Raising a lower bound a few operators at a time: 4 electrons in 7 orbitals of vinyllithium with its Li–C2–C3–H5 dihedral at 85°

Vinyllithium (C₂H₃Li, SMILES [Li]C=C, with its heavy atoms numbered from the left), turned about its C2–C3 bond so that the dihedral Li–C2–C3–H5 is 85° (from 0°). Bond lengths in Å: Li–C2 1.88; C2–C3 1.33. We keep 4 electrons in 7 localized RHF/6-31G orbitals, and freeze the other 14. Filled in the mean field: 1 = sp(Li) + sp(C2), 2 = π(C2–C3). Empty: 3 = sp(Li), 4 = p(Li), 5 = p′(Li), 6 = σ*(Li–C2), 7 = π*(C2–C3).

Let a_p and b_p remove an up and a down electron from orbital p, and E_pq = a_p†a_q + b_p†b_q. Then H = Σ h_pq E_pq + ½ Σ (pq|rs) (E_pq E_rs − δ_qr E_ps) is defined by these rounded integrals, with h_pq = h_qp and (pq|rs) = (qp|rs) = (rs|pq). Any others are set to zero. That can drop small repulsion integrals. With that and the rounding, this H is only a model of the active space. Energies are in millihartree.
h11 = −1558, h22 = −1430, h33 = −630, h44 = −663, h55 = −723, h66 = −793, h77 = −1245, h12 = 96, h13 = 13, h14 = −9, h15 = 112, h16 = 203, h17 = 13, h23 = −69, h24 = −20, h25 = 140, h26 = −28, h27 = −181, h34 = 3, h35 = 57, h36 = −81, h37 = −34, h45 = 10, h46 = 8, h47 = 46, h56 = −8, h57 = 37, h67 = 21
(11|11) = 544, (11|22) = 357, (11|33) = 173, (11|44) = 202, (11|55) = 226, (11|66) = 316, (11|77) = 408, (22|22) = 407, (22|33) = 160, (22|44) = 183, (22|55) = 227, (22|66) = 242, (22|77) = 442, (33|33) = 266, (33|44) = 206, (33|55) = 199, (33|66) = 176, (33|77) = 154, (44|44) = 217, (44|55) = 188, (44|66) = 193, (44|77) = 180, (55|55) = 215, (55|66) = 195, (55|77) = 230, (66|66) = 245, (66|77) = 260, (77|77) = 512
(12|12) = 18, (15|15) = 12, (16|16) = 55, (17|17) = 28, (23|23) = 6, (24|24) = 5, (25|25) = 29, (26|26) = 9, (27|27) = 128, (34|34) = 32, (35|35) = 29, (36|36) = 9, (45|45) = 12, (46|46) = 24, (56|56) = 16, (57|57) = 19, (67|67) = 10
(11|12) = −15, (11|13) = −5, (11|15) = −51, (11|16) = −92, (11|17) = −10, (11|23) = 23, (11|24) = 5, (11|25) = −45, (11|26) = 12, (11|27) = 98, (11|35) = −8, (11|36) = 19, (11|37) = 15, (11|56) = 7, (11|57) = −33, (11|67) = 16, (22|12) = −13, (22|13) = −5, (22|15) = −32, (22|16) = −58, (22|17) = −5, (22|23) = 26, (22|24) = 9, (22|25) = −54, (22|26) = 9, (22|35) = −26, (22|36) = 13, (22|56) = −22, (33|12) = −6, (33|15) = 6, (33|16) = 10, (33|17) = −8, (33|23) = −9, (33|25) = 17, (33|27) = 11, (33|35) = 5, (33|36) = −5, (33|56) = 5, (44|12) = −7, (44|16) = 6, (44|17) = −8, (44|25) = 9, (44|26) = −7, (44|27) = 14, (44|36) = 11, (55|12) = −5, (55|16) = −10, (55|17) = −6, (55|26) = −5, (55|27) = 12, (55|35) = −11, (55|36) = 9, (55|56) = −5, (66|12) = −9, (66|15) = −15, (66|16) = −22, (66|17) = −8, (66|23) = 9, (66|25) = −14, (66|27) = 43, (66|36) = 16, (66|37) = 6, (66|56) = 9, (66|57) = −13, (66|67) = 8, (77|12) = −14, (77|13) = −5, (77|15) = −40, (77|16) = −79, (77|17) = −6, (77|23) = 33, (77|24) = 11, (77|25) = −74, (77|26) = 18, (77|27) = 11, (77|35) = −24, (77|36) = 15, (77|37) = 5, (77|56) = −19
(12|16) = 5, (12|17) = 20, (12|27) = −7, (12|67) = −8, (13|35) = 5, (14|34) = 5, (14|46) = 8, (15|16) = 17, (15|17) = −6, (15|25) = 11, (15|27) = −11, (15|57) = 5, (16|23) = −8, (16|25) = 18, (16|26) = −6, (16|27) = −32, (16|35) = 9, (16|37) = −6, (16|56) = 7, (16|57) = 12, (16|67) = −7, (17|25) = −6, (17|27) = −12, (17|67) = −12, (23|25) = −11, (24|34) = −7, (24|45) = 5, (24|46) = −7, (25|26) = −10, (27|34) = 7, (27|37) = 18, (27|45) = −9, (27|46) = 12, (27|56) = 6, (27|57) = −45, (27|67) = 18, (34|46) = 16, (35|56) = 13, (37|57) = −6, (57|67) = −7

E₀ is the lowest energy of this finite-basis H for 4 electrons with total spin 0. ⟨H⟩ is linear in the moments γ_pq = ⟨E_pq⟩ and Γ(pq|rs) = ⟨E_pq E_rs⟩ − δ_qr γ_ps, the spin-free one- and two-electron reduced density matrices (RDMs). As H is real, we can take the state to be real, with γ_pq = γ_qp and Γ(pq|rs) = Γ(rs|pq) = Γ(qp|sr). Minimizing ⟨H⟩ over all values of the moments that meet a chosen set of necessary conditions is a semidefinite program, and gives a lower bound (the variational 2-RDM method, or bootstrap).

Our operators are the excitations E_pq, the triplet excitations M_pq = √6 b_p†a_q, the singlet pairs S_pq = b_q a_p + b_p a_q, the triplet pairs T_pq = √6 a_q a_p, the hole pairs S† and T†, and c_p = √2 a_p and c†. The square roots only clear fractions. Averaging a state over all directions of its spin leaves γ and Γ unchanged, so we always do so, for trial states too. Then γ and Γ determine the averages of our operators' products. Normal ordering gives
⟨E_pq†E_rs⟩ = δ_pr γ_qs + Γ(qp|rs)
⟨M_pq†M_rs⟩ = 3δ_pr γ_qs − Γ(qp|rs) − 2Γ(qs|rp)
⟨S_pq†S_rs⟩ = Γ(pr|qs) + Γ(ps|qr)
⟨T_pq†T_rs⟩ = Γ(pr|qs) − Γ(ps|qr)
For holes, add 2δ_pq w_rs + 2δ_rs w_pq − δ_ps w_rq − δ_rq w_ps to each Γ(pq|rs), where w = δ − γ.

The N-representability conditions that we impose are:
- Sum rules, two for the number of electrons and one for the total spin: Σ γ_pp = 4, Σ_r Γ(pq|rr) = 3γ_pq and Σ_r Γ(pr|rq) = 0.
- Box bounds: 0 ≤ γ_pp ≤ 2, 0 ≤ Γ(pp|qq) ≤ 4, and any other γ is within ±1 and Γ within ±2.
- ⟨A†A⟩ ≥ 0 for each single operator A above.
- The square O†O has ⟨O†O⟩ ≥ 0 for every real combination O of the operators in a chosen basis, so that their moment matrix ⟨A†B⟩ is positive semidefinite. It has a block for each type of operator, and the constant 1 counts as type E. Complete blocks give the P (S, T), Q (S†, T†) and G (E, M) conditions.

This H is small enough to diagonalize, so we do that first. To make a trial state, we take the main kets of the exact lowest state, and optimize and round their amplitudes. This trial state, which we don't normalize, gives an upper bound. In its kets, pq creates the singlet pair a_p†b_q† + a_q†b_p†, and pp creates a_p†b_p†.
ψ = 200|11 22⟩ − 37|11 77⟩ − 15|22 66⟩ + 10|16 22⟩ + 9|16 27⟩ + 8|15 22⟩ − 7|11 55⟩ + 7|14 22⟩ − 7|22 56⟩ − 7|22 77⟩ + 5|12 55⟩ + 5|13 22⟩ − 5|16 25⟩ − 5|22 55⟩ + 4|11 27⟩ − 4|12 57⟩ + 4|22 57⟩ + 4|66 77⟩ + 3|11 35⟩ + 3|11 47⟩ + 3|11 67⟩ − 3|16 77⟩ + 3|17 26⟩ + 3|22 67⟩ + 2|11 26⟩ + 2|11 56⟩ − 2|14 77⟩ − 2|15 77⟩ + 2|16 23⟩ + 2|55 77⟩ + 2|56 77⟩ − |11 57⟩ − |12 47⟩ + |12 77⟩ − |13 25⟩ + |13 27⟩ − |13 77⟩ + |16 55⟩ + |25 66⟩ − |26 55⟩ − |27 66⟩
Its energy is U ≈ −3674.563, and its correlation energy, counted from its first ket, is 42. The orbitals hold 1.95, 1.92, 0.00, 0.00, 0.02, 0.03 and 0.08 electrons. By the gap we mean U minus the lower bound, and by a gain or loss a rise or fall of the lower bound. We also solve with complete blocks beforehand, and use that bound and E₀ to judge our progress and decide when to stop.

We start from 73 operators, and add 38 by a quick search that, after each solve, takes the candidate with the highest estimated gain per operator. That gives this basis:
Complete blocks: c
Block E: all but E14, E24, E31, E32, E34, E36, E37, E41, E45, E47, E51, E52, E53, E55, E57, E63, E65, E74 and E75
Block M: M11, M12, M15, M16, M17, M21, M22, M23, M25, M26, M27, M44, M53, M56, M57, M61, M62, M66, M67, M71, M72, M76, M77
Block S: all but S14, S24, S34, S37, S45, S46, S47, S56 and S57
Block S†: S11†, S12†, S16†, S17†, S22†, S26†, S27†, S57†, S66†, S67†, S77†
Block T: T12, T13, T15, T16, T17, T26, T27, T37, T56, T67
Block T†: T12†, T16†, T17†, T26†, T27†, T67†
Block c†: c1†, c2†, c6†, c7†
The bound is then −3726.3.

At each step we look for single operators or small groups that would rule out the current minimizer, and shortlist them, mainly by cheap estimates that use ψ. We try each candidate by solving again, and keep the one that raises the bound most per operator. Those that we show or work through are picked afterwards: the winner, and a sample that favours large gains and violations. Choices are made before rounding, and ties or very near ties are broken arbitrarily. Gains, losses and computed bounds follow from the rounded gaps, so a very small gain or loss shows as zero. Moments, matrix entries, weights and other diagnostics are each rounded from unrounded values, so they can disagree in the last digits, or show as zero when small. Numbers are computed in floating point unless they are called proved. Proved bounds are rounded outwards, and the windows between them come from the printed numbers, as do percentages. By the minimizer we mean the optimal moments, taken near their analytic centre if they aren't unique.

The dual solution is a certificate: it writes ⟨H⟩ as the bound plus nonnegative terms, such as weighted squares. A term's slack is its value in ψ, so the slacks add up to the gap and show where the bound, or ψ, falls short. In a tight certificate, an operator's square can therefore have a large weight only if the operator nearly annihilates ψ. A certificate's split into squares isn't unique, so squares that we quote in different places can come from different splits.

Step 1. The gap is 51.7. We try 27 candidates, and show 9.
Terms with most slack, taking at most one from each block: the square of E77 + 0.87 E11 + 0.58 E22 − 2.68 + … with weight 73 has 13; the square of S55 − 0.51 S35 + 0.45 S77 + 0.43 S25 + … with weight 24 has 7.
(a) The minimizer has Γ(23|57) = 0.20 (0.00 in ψ; coefficient 0 in ⟨H⟩), Γ(22|55) = 0.05, Γ(25|52) = 0.01, Γ(27|53) = −0.01, Γ(33|77) = 0.04 and Γ(37|73) = 0.03. For O = T37 − 0.9 T25,
⟨O†O⟩ = [Γ(33|77) − Γ(37|73)] + 0.81[Γ(22|55) − Γ(25|52)] − 1.8[Γ(23|57) − Γ(27|53)] = 0.01 + 0.03 − 0.38 = −0.34, against 0.023 in ψ.
Adding T25 gains 3.0.
(b) The minimizer has Γ(22|24) = −0.66 (0.00 in ψ; coefficient 18 in ⟨H⟩, counting every term with this moment), γ22 = 1.75, γ24 = −0.18, γ44 = 0.09, Γ(22|22) = 1.68, Γ(22|44) = 0.16 and Γ(24|42) = −0.08. For O = M24 − 0.9 M22,
⟨O†O⟩ = [3γ44 − 2Γ(22|44) − Γ(24|42)] + 0.81[3γ22 − 3Γ(22|22)] − 1.8[3γ24 − 3Γ(22|24)] = 0.03 + 0.17 − 2.59 = −2.39, against 0.03 in ψ.
Adding M24 gains 2.6.
(c) The minimizer has Γ(24|44) = 0.24 (0.00 in ψ; coefficient 0 in ⟨H⟩) and Γ(44|44) = 0.00. For O = E24 − 0.6 E44 + 0.2 E22,
⟨O†O⟩ = [γ44 + Γ(24|42)] + 0.36[γ44 + Γ(44|44)] + 0.04[γ22 + Γ(22|22)] − 1.2Γ(24|44) + 0.4[γ24 + Γ(22|24)] − 0.24Γ(22|44) = 0.01 + 0.03 + 0.14 − 0.29 − 0.34 − 0.04 = −0.49, against 0.15 in ψ.
Adding E24 gains 11.5.
Gains from other candidates: M14 → 0.0; M42 → 1.7; M52 → 3.3; S15† → 1.4; T36 → 2.8; T14†, T24† and T37† → 0.0.
We keep E24, which moves an electron from p(Li) to π(C2–C3). To see why E24 and E72 go together, note that E24|11 47⟩ = E72|11 22⟩. These kets have amplitudes 3 and 200 in ψ, so they cancel in E24 − 0.015 E72. Its square averages to 0.00025 in ψ, against 0.00065 for E24 alone. The new certificate has E24 in the square of E24 + 0.47 E77 + 0.4 E22 − 1.12 + …, with weight 23, and its cross terms with E24 supply all of the coefficient 18 of Γ(22|24) in ⟨H⟩.

Step 2. The gap is 40.2. We try 29 candidates, and show 8.
Slack in each block or other part of the certificate, leaving out any that rounds to zero: single operators 0.4, E 21.4, M 5.6, S 8.6, S† 0.9, T 1.1, c 2.2.
(a) The minimizer has Γ(25|25) = −0.29 (−0.06 in ψ; coefficient 29 in ⟨H⟩) and Γ(25|26) = 0.17 (0.02 in ψ; coefficient −20 in ⟨H⟩). For A = M26, B = M25 and C = M52,
⟨A†A⟩ = 3γ66 − 2Γ(22|66) − Γ(26|62) = 0.04
⟨A†B⟩ = 3γ56 − 2Γ(22|56) − Γ(25|62) = 0.03, ⟨B†B⟩ = 3γ55 − 2Γ(22|55) − Γ(25|52) = 0.22
⟨A†C⟩ = −3Γ(25|26) = −0.52, ⟨B†C⟩ = −3Γ(25|25) = 0.87, ⟨C†C⟩ = 3γ22 − 2Γ(22|55) − Γ(25|52) = 5.16
So O = A − 0.7B + 0.2C has ⟨O†O⟩ = −0.14, against 0.17 in ψ.
Adding M52 gains 3.1.
(b) The minimizer has Γ(25|26) = 0.17 (0.02 in ψ; coefficient −20 in ⟨H⟩) and Γ(25|44) = −0.06 (0.00 in ψ; coefficient 18 in ⟨H⟩). For A = E26, B = E25, C = E44 and D = E52,
⟨A†A⟩ = γ66 + Γ(26|62) = 0.022
⟨A†B⟩ = γ56 + Γ(25|62) = −0.001, ⟨B†B⟩ = γ55 + Γ(25|52) = 0.123
⟨A†C⟩ = Γ(26|44) = 0.012, ⟨B†C⟩ = Γ(25|44) = −0.057, ⟨C†C⟩ = γ44 + Γ(44|44) = 0.086
⟨A†D⟩ = Γ(25|26) = 0.174, ⟨B†D⟩ = Γ(25|25) = −0.29, ⟨C†D⟩ = Γ(25|44) = −0.06, ⟨D†D⟩ = γ22 + Γ(25|52) = 1.77
So O = A − 0.6B − 0.6C − 0.2D has ⟨O†O⟩ = −0.040, against 0.065 in ψ.
Adding E52 gains 8.3.
Gains from other candidates: M13 → 4.0; M65 → 1.2; M74 → 0.0; S56 → 6.5; S15† → 1.3; T36 → 3.0.
We keep E52, which moves an electron from π(C2–C3) to p′(Li).

In tables, O combines the new operators, and perhaps some already in the basis, so that its square has a negative average at the minimizer.

Step 3. The gap is 31.9. We try 29 candidates, and show 9.
The off-diagonal moments that lower the minimizer's energy most, relative to ψ, are γ12 = −0.11 (−0.01 in ψ; coefficient 192 in ⟨H⟩), γ15 = −0.01 (0.07 in ψ; coefficient 224 in ⟨H⟩) and γ16 = 0.04 (0.09 in ψ; coefficient 406 in ⟨H⟩).
The minimizer has Γ(23|57) = 0.10 (0.00 in ψ; coefficient 0 in ⟨H⟩) and Γ(27|56) = −0.06 (0.01 in ψ; coefficient 12 in ⟨H⟩). For A = T25, B = T67 and C = T37,
⟨A†A⟩ = Γ(22|55) − Γ(25|52) = 0.04
⟨A†B⟩ = Γ(26|57) − Γ(27|56) = 0.12, ⟨B†B⟩ = Γ(66|77) − Γ(67|76) = 0.02
⟨A†C⟩ = Γ(23|57) − Γ(27|53) = 0.11, ⟨B†C⟩ = Γ(36|77) − Γ(37|76) = −0.01, ⟨C†C⟩ = Γ(33|77) − Γ(37|73) = 0.04
So O = A − 0.8B − 0.7C has ⟨O†O⟩ = −0.28, against 0.045 in ψ.
Adding T25 gains 1.6.
Other candidates:
add | O | ⟨O†O⟩ | in ψ | gain
E45 | E45 − 0.9 E27 | −0.24 | 0.082 | 1.5
M13 | M13 − 0.8 M44 | −0.88 | 0.006 | 3.5
M24 | M24 − 0.7 M21 | −0.52 | 0.10 | 0.2
M74 | M23 − M74 | −0.94 | 0.010 | 0.0
S56 | S35 − S56 | −0.26 | 0.006 | 4.5
S15† | S11† + 0.8 S17† + 0.7 S12† − 0.7 S15† − 0.4 S16† − 0.2 S57† | −0.11 | 0.093 | 1.0
T36 | T36 + 0.9 T37 | −0.39 | <0.001 | 2.3
T57 | T56 − 0.8 T57 | −0.32 | 0.005 | 1.0
We keep S56, which takes a singlet pair from p′(Li) and σ*(Li–C2). Note that S56|22 56⟩ = S11|11 22⟩. These kets have amplitudes −7 and 200 in ψ, so they cancel in S56 + 0.035 S11. Its square averages to 0.0017 in ψ, against 0.0066 for S56 alone. The new certificate has S56 in the square of S56 − 0.13 S67 + 0.12 S15 + 0.08 S11 + …, with weight 51, and its cross terms with S56 supply 15 of the coefficient 34 of Γ(15|16) in ⟨H⟩.

Step 4. The gap is 27.44. We try 29 candidates, and show 8.
Slack by part: single operators 0.1, E 16.2, M 2.6, S 4.7, S† 0.8, T 0.9, c 2.1.
The minimizer has Γ(27|43) = −0.29 (0.00 in ψ; coefficient 14 in ⟨H⟩), γ33 = 0.11, γ44 = 0.08, Γ(22|33) = 0.13, Γ(23|32) = −0.06, Γ(23|47) = 0, Γ(44|77) = 0.01 and Γ(47|74) = 0.01. For O = M23 − 0.9 M74,
⟨O†O⟩ = [3γ33 − 2Γ(22|33) − Γ(23|32)] + 0.81[3γ44 − 2Γ(44|77) − Γ(47|74)] + 1.8[Γ(23|47) + 2Γ(27|43)] = 0.13 + 0.17 − 1.04 = −0.74, against 0.009 in ψ.
Adding M74 gains 0.00. The new minimizer satisfies this square mainly by moving Γ(23|47) from 0 to 0.58.
Other candidates:
add | O | ⟨O†O⟩ | in ψ | gain
E32 | E15 − E16 − 0.6 E25 + 0.2 E32 | −0.048 | 0.081 | 2.02
M13 | M13 − 0.8 M44 | −0.64 | 0.006 | 2.69
M24 | M24 − 0.8 M21 | −0.61 | 0.13 | 0.14
S57 | S57 − 0.7 S36 − 0.6 S27 | −0.10 | 0.011 | 2.79
S15† | S12† + 0.9 S11† + 0.9 S17† − 0.8 S15† − 0.2 S57† | −0.12 | 0.11 | 1.17
S25† | S12† + 0.8 S17† + 0.6 S11† − 0.5 S25† − 0.3 S16† − 0.2 S57† | −0.020 | 0.10 | 0.31
T14†, T24†, T25† | T12† + 0.9 T27† − 0.8 T24† − 0.7 T17† + 0.6 T14† + 0.2 T25† | −0.24 | 0.22 | 0.00
We keep S57, which takes a singlet pair from p′(Li) and π*(C2–C3). The operator S57 − 0.7 S67 takes an electron from the combination of orbitals φ5 − 0.7φ6 (where φ_p is orbital p), which holds only 0.007 electrons. So its square averages to only 0.0013 in ψ, against 0.0051 for S57 alone. The new certificate has S57 in the square of S57 − 0.98 S27 − 0.47 S67 − 0.35 S26 + …, with weight 33, and its cross terms with S57 supply −65 of the coefficient −90 of Γ(27|75) in ⟨H⟩.

Step 5. The gap is 24.65. We try 29 candidates, and show 7.
Terms with most slack: the square of E27 + 0.89 E11 − 0.62 E16 − 2.09 + … with weight 50 has 6; the square of c4 + 0.67 c7 + 0.16 c5 + 0.15 c6 + … with weight 61 has 2.2.
(a) The minimizer has Γ(14|43) = −0.28 (0.00 in ψ; coefficient 10 in ⟨H⟩). For A = M13 and B = M44,
⟨A†A⟩ = 3γ33 − 2Γ(11|33) − Γ(13|31) = 0
⟨A†B⟩ = −Γ(13|44) − 2Γ(14|43) = 0.56, ⟨B†B⟩ = 3γ44 − 3Γ(44|44) = 0.22
So O = A − 0.8B has ⟨O†O⟩ = −0.76, against 0.006 in ψ.
Adding M13 gains 3.02.
(b) The minimizer has Γ(27|54) = 0.26 (0.00 in ψ; coefficient −18 in ⟨H⟩). For A = M27, B = M45 and C = M72,
⟨A†A⟩ = 3γ77 − 2Γ(22|77) − Γ(27|72) = 0.33
⟨A†B⟩ = −2Γ(24|57) − Γ(27|54) = −0.26, ⟨B†B⟩ = 3γ55 − 2Γ(44|55) − Γ(45|54) = 0.19
⟨A†C⟩ = −3Γ(27|27) = 1.22, ⟨B†C⟩ = −2Γ(25|47) − Γ(27|45) = 0.05, ⟨C†C⟩ = 3γ22 − 2Γ(22|77) − Γ(27|72) = 5.41
So O = A + 0.8B − 0.2C has ⟨O†O⟩ = −0.25, against 0.040 in ψ.
Adding M45 gains 0.00.
Gains from other candidates: E32 → 2.02; M24 → 0.26; S15† → 0.97; S25† → 0.26; S55† → 0.20.
We keep M13, which moves an electron from sp(Li) to sp(Li) + sp(C2) and flips its spin. Since M13 takes an electron from the nearly empty sp(Li), it nearly annihilates ψ, and its square averages to only 0.0006 there. The new certificate has M13 in the square of M13 − 0.18 M17 + 0.15 M25 − 0.14 M16 + …, with weight 24, and its cross terms with M13 supply −26 of the coefficient −68 of γ37 in ⟨H⟩.

Step 6. The gap is 21.63. We try 27 candidates, and show 10.
(a) The minimizer has Γ(16|23) = 0.23 (0.04 in ψ; coefficient −16 in ⟨H⟩) and Γ(16|33) = −0.023 (0.000 in ψ; coefficient 20 in ⟨H⟩). For A = E16, B = E33, C = E32 and D = E61,
⟨A†A⟩ = γ66 + Γ(16|61) = 0.0581
⟨A†B⟩ = Γ(16|33) = −0.0231, ⟨B†B⟩ = γ33 + Γ(33|33) = 0.065
⟨A†C⟩ = Γ(16|23) = 0.226, ⟨B†C⟩ = γ23 + Γ(23|33) = 0.080, ⟨C†C⟩ = γ22 + Γ(23|32) = 1.83
⟨A†D⟩ = Γ(16|16) = −0.171, ⟨B†D⟩ = Γ(16|33) = −0.023, ⟨C†D⟩ = Γ(16|32) = −0.02, ⟨D†D⟩ = γ11 + Γ(16|61) = 1.83
So O = A + 0.5B − 0.15C + 0.1D has ⟨O†O⟩ = −0.0050, against 0.063 in ψ.
Adding E32 gains 2.01.
(b) The minimizer has γ14 = 0.17 (0.07 in ψ; coefficient −18 in ⟨H⟩) and Γ(12|24) = −0.18 (−0.07 in ψ; coefficient 0 in ⟨H⟩). For A = M14, B = M22 and C = M11,
⟨A†A⟩ = 3γ44 − 2Γ(11|44) − Γ(14|41) = 0
⟨A†B⟩ = −2Γ(12|24) − Γ(14|22) = 0.28, ⟨B†B⟩ = 3γ22 − 3Γ(22|22) = 0.18
⟨A†C⟩ = 3γ14 − 3Γ(11|14) = 0.27, ⟨B†C⟩ = −Γ(11|22) − 2Γ(12|21) = −0.05, ⟨C†C⟩ = 3γ11 − 3Γ(11|11) = 0.37
So O = A − 0.6B − 0.5C has ⟨O†O⟩ = −0.48, against 0.021 in ψ.
Adding M14 gains 0.00.
Gains from other candidates: E45 → 1.67; M24 → 0.17; M52 → 0.42; S47 → 0.10; S55† → 0.21; T24 → 0.00; T36 → 1.43; T14† and T24† → 0.00.
We keep E32, which moves an electron from π(C2–C3) to sp(Li).

Step 7. The gap is 19.62. We try 26 candidates, and show 10.
(a) The minimizer has Γ(11|11) = 1.71 (1.93 in ψ) and Γ(11|22) = 3.46 (3.76 in ψ). For A = S17†, B = S12†, C = S15† and D = S11†,
⟨A†A⟩ = 2 − γ11 − γ77 + Γ(11|77) + Γ(17|71) = 0.117
⟨A†B⟩ = −γ27 + Γ(11|27) + Γ(12|71) = −0.078, ⟨B†B⟩ = 2 − γ11 − γ22 + Γ(11|22) + Γ(12|21) = 0.085
⟨A†C⟩ = −γ57 + Γ(11|57) + Γ(15|71) = 0.047, ⟨B†C⟩ = −γ25 + Γ(11|25) + Γ(12|51) = 0.041, ⟨C†C⟩ = 2 − γ11 − γ55 + Γ(11|55) + Γ(15|51) = 0.154
⟨A†D⟩ = −2γ17 + 2Γ(11|17) = −0.061, ⟨B†D⟩ = −2γ12 + 2Γ(11|12) = 0.031, ⟨C†D⟩ = −2γ15 + 2Γ(11|15) = 0.081, ⟨D†D⟩ = 4 − 4γ11 + 2Γ(11|11) = 0.124
So O = A + 0.8B − 0.8C + 0.7D has ⟨O†O⟩ = −0.063, against 0.049 in ψ.
Adding S15† gains 0.84.
(b) The minimizer has Γ(12|24) = −0.19 (−0.07 in ψ; coefficient 0 in ⟨H⟩), Γ(11|44) = 0.09 (0.00 in ψ), γ22 = 1.85 (1.92 in ψ), γ44 = 0.07, Γ(14|22) = 0.07, Γ(14|41) = 0.03 and Γ(22|22) = 1.80. For O = M14 − 0.8 M22,
⟨O†O⟩ = [3γ44 − 2Γ(11|44) − Γ(14|41)] + 0.64[3γ22 − 3Γ(22|22)] + 1.6[2Γ(12|24) + Γ(14|22)] = 0.00 + 0.10 − 0.50 = −0.40, against 0.023 in ψ.
Adding M14 gains 0.00. The new minimizer satisfies this square mainly by moving Γ(14|22) from 0.07 to 0.37.
Gains from other candidates: E34 → 0.67; E45 → 1.83; M24 → 0.17; M45 → 0.00; M52 → 0.50; M65 → 0.33; S25† → 0.21; T23 → 0.13.
We keep E45, which moves an electron from p′(Li) to p(Li). Since E45 takes an electron from the nearly empty p′(Li), it nearly annihilates ψ, and its square averages to only 0.017 there. The new certificate has E45 in the square of E27 + 0.47 E24 − 0.38 E45 − 1.05 + …, with weight 18, and its cross terms with E45 supply −14 of the coefficient −18 of Γ(27|54) in ⟨H⟩.

Step 8. The gap is 17.79. We try 26 candidates, and show 7.
Terms with most slack: the square of E27 + 0.84 E11 − 0.59 E16 − 1.84 + … with weight 60 has 3.9; the square of c4 + 0.54 c7 + 0.12 c5 + 0.12 c6 + … with weight 77 has 1.7; the square of S55 + 0.74 S77 − 0.6 S57 + 0.46 S56 + … with weight 19 has 1.5.
(a) The minimizer has Γ(27|43) = −0.34 (0.00 in ψ; coefficient 14 in ⟨H⟩), γ44 = 0.04, γ77 = 0.12, Γ(27|72) = 0.00 and Γ(34|43) = 0. For O = E34 + 0.9 E27,
⟨O†O⟩ = [γ44 + Γ(34|43)] + 0.81[γ77 + Γ(27|72)] + 1.8Γ(27|43) = 0.04 + 0.10 − 0.61 = −0.47, against 0.069 in ψ.
Adding E34 gains 3.05.
(b) The minimizer has Γ(24|35) = 0.10 (0.00 in ψ; coefficient 0 in ⟨H⟩) and Γ(27|43) = −0.34 (0.00 in ψ; coefficient 14 in ⟨H⟩). For A = M43, B = M27, C = M25 and D = M72,
⟨A†A⟩ = 3γ33 − 2Γ(33|44) − Γ(34|43) = 0.19
⟨A†B⟩ = −2Γ(24|37) − Γ(27|34) = −0.10, ⟨B†B⟩ = 3γ77 − 2Γ(22|77) − Γ(27|72) = 0.31
⟨A†C⟩ = −2Γ(24|35) − Γ(25|34) = −0.19, ⟨B†C⟩ = 3γ57 − 2Γ(22|57) − Γ(25|72) = −0.03, ⟨C†C⟩ = 3γ55 − 2Γ(22|55) − Γ(25|52) = 0.12
⟨A†D⟩ = −2Γ(23|47) − Γ(27|43) = 0.34, ⟨B†D⟩ = −3Γ(27|27) = 1.17, ⟨C†D⟩ = −3Γ(25|27) = 0.02, ⟨D†D⟩ = 3γ22 − 2Γ(22|77) − Γ(27|72) = 5.49
So O = A + 0.9B + 0.8C − 0.3D has ⟨O†O⟩ = −0.36, against 0.11 in ψ.
Adding M43 gains 0.00. The new minimizer satisfies this square mainly by moving Γ(23|47) from 0 to 0.43.
Gains from other candidates: E51 → 2.50; M24 → 0.13; M52 → 0.44; M74 → 0.00; S15† → 0.76.
We keep E34, which moves an electron from p(Li) to sp(Li). The new certificate has E34 in the square of E27 − 0.33 E24 − 0.32 E54 + 0.21 E34 + …, with weight 27, and its cross terms with E34 supply 12 of the coefficient 14 of Γ(27|43) in ⟨H⟩.

Step 9. The gap is 14.74. We try 25 candidates, and show 9.
Off the diagonal, the energy is lowered most by γ15 = 0.03 (0.07 in ψ; coefficient 224 in ⟨H⟩), γ16 = 0.068 (0.089 in ψ; coefficient 406 in ⟨H⟩) and γ12 = −0.06 (−0.01 in ψ; coefficient 192 in ⟨H⟩).
add | O | ⟨O†O⟩ | in ψ | gain
E51 | (no short one found with round coefficients and a sizeable violation) | – | – | 2.41
E65 | E27 + 0.9 E65 − 0.5 E66 + 0.4 E25 + 0.2 E72 | −0.048 | 0.020 | 0.49
M14 | M14 − 0.8 M22 | −0.33 | 0.023 | 0.00
M24 | M24 − 0.8 M21 | −0.59 | 0.13 | 0.07
M52 | M25 − 0.9 M44 − 0.8 M17 − 0.7 M26 − 0.1 M52 + 0.1 M71 | −0.045 | 0.073 | 0.46
S15† | S17† + 0.8 S12† − 0.7 S15† + 0.6 S11† | −0.053 | 0.042 | 0.77
T25 | T25 − T67 | −0.13 | 0.049 | 1.00
T57 | T15 + 0.6 T57 + 0.4 T26 | −0.026 | 0.014 | 0.25
T14†, T24† | T27† + 0.9 T12† − 0.7 T17† − 0.7 T24† + 0.5 T14† | −0.19 | 0.17 | 0.00
We keep E51, which moves an electron from sp(Li) + sp(C2) to p′(Li).

Step 10. The gap is 12.33. We try 26 candidates, and show 12.
Terms with most slack: the square of E27 + 0.76 E11 − 0.54 E16 − 1.31 + … with weight 92 has 2.2; the square of c4 + 0.53 c7 + 0.12 c5 + 0.11 c6 + … with weight 80 has 1.5; the square of S77 + 0.95 S55 − 0.74 S57 + 0.61 S27 + … with weight 16 has 0.9.
(a) The minimizer has Γ(27|56) = −0.06 (0.01 in ψ; coefficient 12 in ⟨H⟩), Γ(26|57) = 0.06 (0.00 in ψ; coefficient 0 in ⟨H⟩), Γ(22|55) = 0.01, Γ(25|52) = 0.01, Γ(66|77) = 0.02 and Γ(67|76) = −0.01. For O = T25 − 0.9 T67,
⟨O†O⟩ = [Γ(22|55) − Γ(25|52)] + 0.81[Γ(66|77) − Γ(67|76)] − 1.8[Γ(26|57) − Γ(27|56)] = 0.00 + 0.02 − 0.22 = −0.20, against 0.046 in ψ.
Adding T25 gains 0.90.
(b) The minimizer has Γ(27|56) = −0.061 (0.01 in ψ; coefficient 12 in ⟨H⟩), γ22 = 1.86, γ55 = 0.040, γ77 = 0.114, Γ(27|27) = −0.397, Γ(27|65) = 0.02, Γ(27|72) = −0.003 and Γ(56|65) = 0.005. For O = E27 + 0.9 E65 + 0.2 E72,
⟨O†O⟩ = [γ77 + Γ(27|72)] + 0.81[γ55 + Γ(56|65)] + 0.04[γ22 + Γ(27|72)] + 1.8Γ(27|56) + 0.4Γ(27|27) + 0.36Γ(27|65) = 0.111 + 0.036 + 0.074 − 0.110 − 0.159 + 0.007 = −0.041, against 0.041 in ψ.
Adding E65 gains 0.76.
(c) The minimizer has Γ(12|24) = −0.14 (−0.07 in ψ; coefficient 0 in ⟨H⟩) and γ14 = 0.14 (0.07 in ψ; coefficient −18 in ⟨H⟩). For A = M14, B = M22 and C = M11,
⟨A†A⟩ = 3γ44 − 2Γ(11|44) − Γ(14|41) = 0
⟨A†B⟩ = −2Γ(12|24) − Γ(14|22) = 0.23, ⟨B†B⟩ = 3γ22 − 3Γ(22|22) = 0.10
⟨A†C⟩ = 3γ14 − 3Γ(11|14) = 0.22, ⟨B†C⟩ = −Γ(11|22) − 2Γ(12|21) = −0.03, ⟨C†C⟩ = 3γ11 − 3Γ(11|11) = 0.23
So O = A − 0.7B − 0.5C has ⟨O†O⟩ = −0.46, against 0.024 in ψ.
Adding M14 gains 0.00.
Gains from other candidates: E14 → 0.06; M24 → 0.05; M33 → 0.24; M51 → 0.17; M52 → 0.38; M55 → 0.24; S15† → 0.57; S55† → 0.20; T35 → 0.44.
We keep T25, which takes a triplet pair from π(C2–C3) and p′(Li). The new certificate has T25 in the square of T25 − 0.79 T16 + 0.42 T15 + 0.42 T56 + …, with weight 12, and its cross terms with T25 supply all of the coefficient −10 of Γ(26|55) in ⟨H⟩.

Step 11. The gap is 11.43. We try 26 candidates, and show 13.
(a) The minimizer has Γ(11|22) = 3.56 (3.76 in ψ) and Γ(11|11) = 1.79 (1.93 in ψ). For A = S17†, B = S12†, C = S15† and D = S11†,
⟨A†A⟩ = 2 − γ11 − γ77 + Γ(11|77) + Γ(17|71) = 0.075
⟨A†B⟩ = −γ27 + Γ(11|27) + Γ(12|71) = −0.060, ⟨B†B⟩ = 2 − γ11 − γ22 + Γ(11|22) + Γ(12|21) = 0.072
⟨A†C⟩ = −γ57 + Γ(11|57) + Γ(15|71) = 0.041, ⟨B†C⟩ = −γ25 + Γ(11|25) + Γ(12|51) = 0.027, ⟨C†C⟩ = 2 − γ11 − γ55 + Γ(11|55) + Γ(15|51) = 0.113
⟨A†D⟩ = −2γ17 + 2Γ(11|17) = −0.046, ⟨B†D⟩ = −2γ12 + 2Γ(11|12) = 0.029, ⟨C†D⟩ = −2γ15 + 2Γ(11|15) = 0.052, ⟨D†D⟩ = 4 − 4γ11 + 2Γ(11|11) = 0.11
So O = A + 0.7B − 0.7C + 0.5D has ⟨O†O⟩ = −0.037, against 0.037 in ψ.
Adding S15† gains 0.65.
(b) The minimizer has Γ(12|24) = −0.15 (−0.07 in ψ; coefficient 0 in ⟨H⟩) and γ14 = 0.14 (0.07 in ψ; coefficient −18 in ⟨H⟩). For A = M14, B = M22 and C = M11,
⟨A†A⟩ = 3γ44 − 2Γ(11|44) − Γ(14|41) = 0
⟨A†B⟩ = −2Γ(12|24) − Γ(14|22) = 0.23, ⟨B†B⟩ = 3γ22 − 3Γ(22|22) = 0.11
⟨A†C⟩ = 3γ14 − 3Γ(11|14) = 0.24, ⟨B†C⟩ = −Γ(11|22) − 2Γ(12|21) = −0.05, ⟨C†C⟩ = 3γ11 − 3Γ(11|11) = 0.23
So O = A − 0.7B − 0.5C has ⟨O†O⟩ = −0.49, against 0.024 in ψ.
Adding M14 gains 0.00.
Gains from other candidates: E31 → 0.20; M24 → 0.04; M33 → 0.22; M51 → 0.21; M52 → 0.49; M65 → 0.14; S14 and S47 → 0.13; S25† → 0.07; T35 → 0.54; T36 → 0.42; T57 → 0.25.
We keep S15†, which puts a singlet pair into sp(Li) + sp(C2) and p′(Li).

Steps 12 to 14, showing only what we keep:
step | gap | add | O | ⟨O†O⟩ | in ψ | gain
12 | 10.78 | T35 | T35 + T56 | −0.13 | 0.003 | 0.49
13 | 10.29 | T36 | T35 + T36 | −0.063 | 0.0013 | 0.66
14 | 9.63 | M52 | M25 + 0.7 M13 − 0.7 M44 − 0.6 M26 − 0.5 M17 − 0.1 M52 | −0.020 | 0.027 | 0.36

Step 15. The gap is 9.27. We try 25 candidates, and show 6.
Slack by part: E 3.7, M 1.0, S 1.9, S† 0.8, T 0.6, c 1.3.
Off the diagonal, the energy is lowered most by γ12 = −0.043 (−0.012 in ψ; coefficient 192 in ⟨H⟩), Γ(27|27) = −0.39 (−0.35 in ψ; coefficient 128 in ⟨H⟩), γ16 = 0.076 (0.089 in ψ; coefficient 406 in ⟨H⟩) and γ25 = −0.025 (−0.009 in ψ; coefficient 280 in ⟨H⟩).
Gains from some candidates: E65 → 0.27; M14 → 0.00; M51 → 0.27; M55 → 0.12; T23 → 0.30; T57 → 0.23.
A larger group can help where its members can't. So when progress is slow, we may also add many of a block's operators at once, and repeatedly drop those that the certificate needs least. Of the groups along the way that are small enough for one step (never over 14) and keep over 15% of the gain that the pruning starts with, we take the one that gains most per operator. Blocks that are hardly violated or lack fewer than four operators are left out. A dash means that the operators added gain too little to be worth pruning, or that pruning left no such group.
block | lowest eigenvalue if complete | missing operators | gain from all | group left by pruning | its gain | per operator
E | −0.17 | 13 | 3.56 | E14, E57, E74 | 1.39 | 0.46
M | −0.44 | 24 | 3.20 | M14, M24, M34, M37, M47, M51, M54, M55, M64, M73, M74, M75 | 2.34 | 0.20
S | −0.17 | 7 | 2.36 | S14, S24, S34, S37, S45, S46, S47 | 2.36 | 0.34
S† | −0.16 | 16 | 0.44 | – | – | –
T | −0.18 | 8 | 2.96 | T14, T23, T24, T34, T45, T46, T47, T57 | 2.96 | 0.37
T† | −0.082 | 15 | 0.00 | – | – | –
We keep E14, E57 and E74.

Steps 16 to 28, showing only what we keep:
step | gap | add | O | ⟨O†O⟩ | in ψ | gain
16 | 7.88 | T24 | T24 + T27 + 0.1 T12 | −0.055 | 0.036 | 0.45
17 | 7.43 | T23 | T56 + 0.9 T23 | −0.046 | 0.0004 | 0.59
18 | 6.84 | M24 | M24 + 0.9 M53 | −0.10 | 0.006 | 0.44
19 | 6.40 | E75 | E24 − 0.9 E75 | −0.13 | 0.014 | 0.40
20 | 6.00 | M73 | M73 − 0.6 M76 | −0.053 | 0.018 | 0.26
21 | 5.74 | T14 | T24 + 0.9 T14 + 0.05 T12 | −0.029 | 0.0020 | 0.28
22 | 5.46 | M51 | M16 − 0.6 M23 + 0.5 M77 − 0.1 M61 − 0.04 M51 − 0.02 M52 | −0.0034 | 0.014 | 0.18
23 | 5.28 | E65 | E24 + 0.7 E65 | −0.036 | 0.010 | 0.13
24 | 5.15 | M75 | M75 − 0.8 M76 + 0.7 M73 + 0.6 M53 + 0.2 M57 | −0.025 | 0.025 | 0.16
25 | 4.99 | T45 | T45 − 0.9 T36 | −0.022 | 0.0005 | 0.16
26 | 4.83 | S37 | S56 + 0.9 S37 + 0.05 S11 | −0.023 | 0.0022 | 0.11
27 | 4.72 | M42 | (no short one found with round coefficients and a sizeable violation) | – | – | 0.10
28 | 4.62 | T47 | T16 − 0.7 T47 + 0.2 T17 | −0.0059 | 0.0046 | 0.09

Step 29. The gap is 4.53. We try 27 candidates, and show 5.
Slack by part: E 2.28, M 0.73, S 0.67, S† 0.28, T 0.57.
Terms with most slack: the square of E27 + 0.46 E11 − 0.42 E16 − 0.63 + … with weight 133 has 0.9; the square of M27 + 0.8 M25 + 0.71 M77 + 0.44 M76 + … with weight 10 has 0.34.
Off the diagonal, the energy is lowered most by Γ(11|27) = 0.052 (0.068 in ψ; coefficient 196 in ⟨H⟩), γ16 = 0.083 (0.089 in ψ; coefficient 406 in ⟨H⟩), γ23 = 0.015 (0.002 in ψ; coefficient −138 in ⟨H⟩) and Γ(27|27) = −0.368 (−0.355 in ψ; coefficient 128 in ⟨H⟩).
Gains from some candidates: M14 → 0.06; S14 → 0.04; S55† → 0.07; T34 → 0.05; T46 → 0.05.
We again try pruning whole blocks.
block | lowest eigenvalue if complete | missing operators | gain from all | group left by pruning | its gain | per operator
E | −0.0094 | 8 | 0.24 | E31, E37, E47, E55 | 0.16 | 0.040
M | −0.049 | 19 | 0.62 | M14, M74 | 0.15 | 0.075
S | −0.026 | 6 | 0.47 | S14, S24, S34, S45, S46 | 0.41 | 0.082
S† | −0.015 | 16 | 0.27 | S47†, S55†, S56† | 0.16 | 0.053
We keep S14, S24, S34, S45 and S46.

With 35 operators added, the bound is −3678.68 and the gap is 4.12. We stop here to keep the program small.

Gains from completing one block: E → 0.19; M → 0.34; S → 0.06; S† → 0.26; T → 0.21; T† → 0.00.
Completing every block, which gives all of P, Q and G, would leave a gap of 3.30. Adding the T1 and T2 conditions as well, ⟨O†O + OO†⟩ ≥ 0 for every cubic O, would leave 0.958.

The sum-of-squares certificate for the conditions that we chose, rounded to rational numbers and verified in exact arithmetic, proves E₀ ≥ −3678.69. These are some of its main squares:
weight | operator | slack
170 | E27 + 0.31 E11 − 0.24 E17 − 0.35 + … | 0.71
109 | E16 − 0.39 E77 − 0.33 E22 + 0.91 + … | 0.32
37 | E25 − 0.48 E17 − 0.31 E26 + 0.38 + … | 0.15
22 | S11† + 0.38 S27† + 0.37 S22† − 0.35 S16† + … | 0.28
21 | M27 + 0.42 M25 + 0.3 M77 + 0.3 M73 + … | 0.22
18 | M16 + 0.44 M25 − 0.35 M26 + 0.3 M77 + … | 0.08
The sum E22 + E77 counts the electrons in π(C2–C3) and π*(C2–C3) together, and that number fluctuates much less than its parts: its variance is 0.018 in ψ, against 0.14 for E77 alone.

With the trial state, we have proved −3678.69 ≤ E₀ ≤ −3674.56, a window of 4.13, or 10% of ψ's correlation energy. Our earlier diagonalization gave E₀ ≈ −3675.49, so the lower bound is off by 3.20 and the upper by 0.93.